Does a stack of four dielectric layers reflect at every angle up to 60°?

An infinite stack of period 1 has thicknesses d = 0.3, 0.2, 0.4 and 0.1 and permittivities ε = 8, 16, 4 and 12.5. Let ν be the period over the vacuum wavelength, and λ = (2πν)². Light that has angle θ in vacuum obeys −(p u′)′ = λ w u, with p = 1 and w = ε − sin²θ for TE waves, or p = 1/ε and w = 1 − sin²θ/ε for TM waves. The first gap runs from ν₁ to ν₂. Is any frequency in it for both polarizations and all θ ≤ 60°?

Bounds are rounded outwards (lower ones down, upper ones up). Percentages come from the printed numbers.

As θ grows w falls, so by min–max every edge rises, and only ν₂ at 0° and ν₁ at 60° matter. At 0° the two polarizations have the same bands, so start there with TE. The edges are the two lowest antiperiodic eigenvalues λⱼ = 1/xⱼ, and by Hadamard's theorem the period's transfer matrix has (2 + tr T)/4 = Π(1 − λxⱼ). A layer with r = d/p, m = wd and φ² = λrm multiplies (u, pu′) by [[cos φ, r sin φ/φ], [−λm sin φ/φ, cos φ]]. The running product T is a power series with exact rational coefficients, shown here cut short and rounded:

through layer | r | m | T₁₁ | T₁₂ | T₂₁ | T₂₂
1 | 0.3 | 2.4 | 1 − 0.36λ + 0.0216λ² | 0.3 − 0.036λ | −2.4λ + 0.288λ² | 1 − 0.36λ + 0.0216λ²
2 | 0.2 | 3.2 | 1 − 1.16λ + 0.26267λ² | 0.5 − 0.22533λ | −5.6λ + 2.5493λ² | 1 − 1.64λ + 0.37147λ²
3 | 0.4 | 1.6 | 1 − 3.72λ + 1.9096λ² | 0.9 − 1.084λ | −7.2λ + 6.368λ² | 1 − 2.76λ + 1.3592λ²
4 | 0.1 | 1.25 | 1 − 4.5025λ + 2.7946λ² | 1 − 1.4183λ | −8.45λ + 11.494λ² | 1 − 3.9475λ + 2.9108λ²

The full, unrounded product has
(2 + tr T)/4 ≈ 1 − 2.1125 λ + 1.426335 λ² − 0.3766073 λ³ + 0.05297319 λ⁴ − 0.004628263 λ⁵ + …

The xⱼ are the Green's operator's eigenvalues, all positive, and Newton's identities give its traces sₙ = Σ xⱼⁿ:
s₁ = Σr Σm/4 = 1×8.45/4 = 2.1125
s₂ ≈ 2.1125 s₁ − 1.426335 × 2 ≈ 1.609986
s₃ ≈ 2.1125 s₂ − 1.426335 s₁ + 0.3766073 × 3 ≈ 1.517785
s₄ ≈ 2.1125 s₃ − 1.426335 s₂ + 0.3766073 s₁ − 0.05297319 × 4 ≈ 1.493632
s₅ ≈ 2.1125 s₄ − 1.426335 s₃ + 0.3766073 s₂ − 0.05297319 s₁ + 0.004628263 × 5 ≈ 1.507996

Since x₁ ≤ s₁, ν₁ ≥ 0.109 (Lyapunov, Krein). The ratio sₙ/sₙ₋₁ bounds x₁ from below, being a weighted mean of the xⱼ. Likewise the roots of (s₃ − xs₂)(s₅ − xs₄) = (s₄ − xs₃)² are Ritz values, and bound x₁ and x₂ from below. From these s₂ to s₅, x² − 1.59161x + 0.572728 ≈ 0, so x₁ ≥ 1.0419 and x₂ ≥ 0.549. Each leaves less of s₅ for the other: x₁⁵ + x₂⁵ ≤ s₅, with x₂ ≤ x₁, gives x₁ ≤ 1.0784 and x₂ ≤ 0.776. The exact traces confirm all four. Without rounding, in terms of ν = 1/(2π√x), and ending at other traces, against a true gap of about 0.039084 (uncertified, from the roots of 2 + tr T):

last trace | ν₁ | ν₂ | share of the gap proved
1 | ≥ 0.109 | ≥ 0.154 | none
2 | [0.141, 0.183] | ≥ 0.168 | none
3 | [0.148, 0.164] | ≥ 0.169 | 12.8%
4 | [0.1513, 0.1598] | [0.172, 0.391] | 31.2%
5 | [0.1532, 0.1560] | [0.180, 0.215] | 61.4%
6 | [0.15415, 0.15447] | [0.1902, 0.1959] | 91.4%
7 | [0.154265, 0.154292] | [0.19291, 0.19367] | 98.8%
8 | [0.1542752, 0.1542775] | [0.193301, 0.193401] | 99.8%
9 | [0.1542760, 0.1542763] | [0.193352, 0.193366] | 99.98%

For TM at 60°:

through layer | r | m | T₁₁ | T₁₂ | T₂₁ | T₂₂
1 | 2.4 | 0.271875 | 1 − 0.32625λ + 0.017740λ² | 2.4 − 0.261λ | −0.271875λ + 0.029566λ² | 1 − 0.32625λ + 0.017740λ²
2 | 3.2 | 0.190625 | 1 − 1.5013λ + 0.31581λ² | 5.6 − 2.3623λ | −0.4625λ + 0.19406λ² | 1 − 1.0888λ + 0.22902λ²
3 | 1.6 | 0.325 | 1 − 2.5013λ + 1.0920λ² | 7.2 − 5.699λ | −0.7875λ + 0.83038λ² | 1 − 3.1688λ + 1.4488λ²
4 | 1.25 | 0.094 | 1 − 3.5444λ + 2.2968λ² | 8.45 − 10.107λ | −0.8815λ + 1.1136λ² | 1 − 3.9043λ + 2.1845λ²

The full, unrounded product has
(2 + tr T)/4 ≈ 1 − 1.86216875 λ + 1.120340 λ² − 0.2647171 λ³ + 0.03335091 λ⁴ − 0.002610647 λ⁵ + …

s₁ = Σr Σm/4 = 8.45×0.8815/4 = 1.86216875
s₂ ≈ 1.86216875 s₁ − 1.120340 × 2 ≈ 1.226992
s₃ ≈ 1.86216875 s₂ − 1.120340 s₁ + 0.2647171 × 3 ≈ 0.9927553
s₄ ≈ 1.86216875 s₃ − 1.120340 s₂ + 0.2647171 s₁ − 0.03335091 × 4 ≈ 0.8335739
s₅ ≈ 1.86216875 s₄ − 1.120340 s₃ + 0.2647171 s₂ − 0.03335091 s₁ + 0.002610647 × 5 ≈ 0.7157858

From these s₂ to s₅, x² − 1.36274x + 0.423224 ≈ 0, so x₁ ≥ 0.88395 and x₂ ≥ 0.478. Then x₁ ≤ 0.92870 and x₂ ≤ 0.707. The exact traces confirm all four. Without rounding, in terms of ν = 1/(2π√x), and ending at other traces, against a true gap of about 0.035372:

last trace | ν₁ | ν₂ | share of the gap proved
1 | ≥ 0.116 | ≥ 0.164 | none
2 | [0.151, 0.197] | ≥ 0.179 | none
3 | [0.159, 0.177] | ≥ 0.180 | 8.48%
4 | [0.162, 0.174] | [0.183, 0.445] | 25.4%
5 | [0.1651, 0.1693] | [0.189, 0.231] | 55.7%
6 | [0.16659, 0.16716] | [0.1986, 0.2054] | 88.9%
7 | [0.166806, 0.166858] | [0.20167, 0.20259] | 98.4%
8 | [0.1668255, 0.1668301] | [0.20213, 0.20225] | 99.8%
9 | [0.1668272, 0.1668277] | [0.202190, 0.202206] | 99.97%

So ν₁ at 60° lies in [0.1668272, 0.1668277] for TM, and nine traces likewise put it in [0.16002, 0.16003] for TE, against [0.193352, 0.193366] for ν₂ at 0°. Hence 0.1668277 < ν < 0.193352 is in the gap throughout, which is 68% of the gap proved at 0°.